Temple and Schur bounds for Cr₂Ni₂ as a butterfly

Sites 1, 2 are Cr³⁺ (s = 3/2); sites 3, 4 are Ni²⁺ (s = 1). H = Σ J Sᵢ·Sⱼ over 5 bonds (model values, cm⁻¹):
J = 16 on 1–3, 1–4, 2–4
J = 12 on 1–2, 2–3
Bound E(S), the lowest energy of total spin S, and find the ground state's spin.

Bounds are rounded outwards (lower ones down, upper ones up), and the squared elements w and the terms of Schur's sum are rounded up. Errors and differences come from the printed numbers.

With S(…) summing spins, H is H₀ = 16 S₁·S(3,4) + 12 S(1,3,4)·S₂ plus V = 4 S₂·S₄. If S(3,4) and S(1,3,4) have spins a and b, H₀ has Kambe's levels ε = −8 a(a+1) + 2 b(b+1) + 6 S(S+1) − 52.5. Also 4 S₂·S₄ ≥ −4×1×(3/2 + 1) = −10.

By Weyl, a sector's nth level is at least its nth ε − 10; ρ is this bound for n = 2. Its first Kambe state has ⟨H⟩ = η ≥ E, where each bond of V adds J × projection factors × the dot product of the groups it joins. V's squared elements w to other states follow from 6j symbols, and only nonzero ones are listed. Temple gives E ≥ η − Σw/(ρ − η) if η < ρ. The Schur complement gives E ≥ L if L < ρ and Σ w/(ε − 10 − L) ≤ η − L.

S = 0, 3 multiplets: (a, b) = (2, 3/2) at ε = −93, (1, 3/2) at −61, (0, 3/2) at −45.
  η = −93 + 4×(2/5)×(−15/4) = −99, and ρ = −71.
  To (1, 3/2) at −61: w = 4²×1 = 16
  Temple: E ≥ −99 − 16/28 ≥ −99.572.
  Schur: L = −99.561 works, as 16/28.561 ≤ 0.5603 ≤ 0.561.

S = 1, 7 multiplets: (a, b) = (2, 1/2) at ε = −87, (2, 3/2) at −81, (2, 5/2) at −71, (1, 1/2) at −55, …
  η = −87 + 4×(−5/4) = −92, and ρ = −91.
  To (2, 3/2) at −81: w = 4²×5/8 = 10
  To (1, 1/2) at −55: w = 4²×125/144 < 13.89
  To (1, 3/2) at −49: w = 4²×5/72 < 1.112
  Temple: E ≥ −92 − 25.002/1 ≥ −117.002, worse than Weyl's −97.
  Schur: L = −94.997 works, as 10/3.997 + 13.89/29.997 + 1.112/35.997 ≤ 2.5019 + 0.4631 + 0.0309 = 2.9959 ≤ 2.997.

Diagonalization certifies −99.4481 ≤ E(0) ≤ −99.4480. Errors from that upper end, relative to η − E ≈ −99 + 99.448 = 0.448, with Schur and Ritz keeping the lowest Kambe states exactly:
  Weyl: ≥ −103 (793%)
  Temple: ≥ −99.572 (28%)
  1 state: ≥ −99.561 (25%), ≤ −99 (100%)
  2 states: ≥ −99.4501 (0.47%), ≤ −99.4390 (2.0%)
Second-order perturbation theory, −99 − 16/32 ≈ −99.500, is too low by 12% of η − E.

For other spins Weyl gives E(2) ≥ −73 from (2, 1/2), E(3) ≥ −31 from (2, 3/2), E(4) ≥ 27 from (2, 5/2), and no less for the rest. So S = 0 is lowest, by between −94.997 + 99.448 = 4.451 and −92 + 99.4481 = 7.4481 cm⁻¹.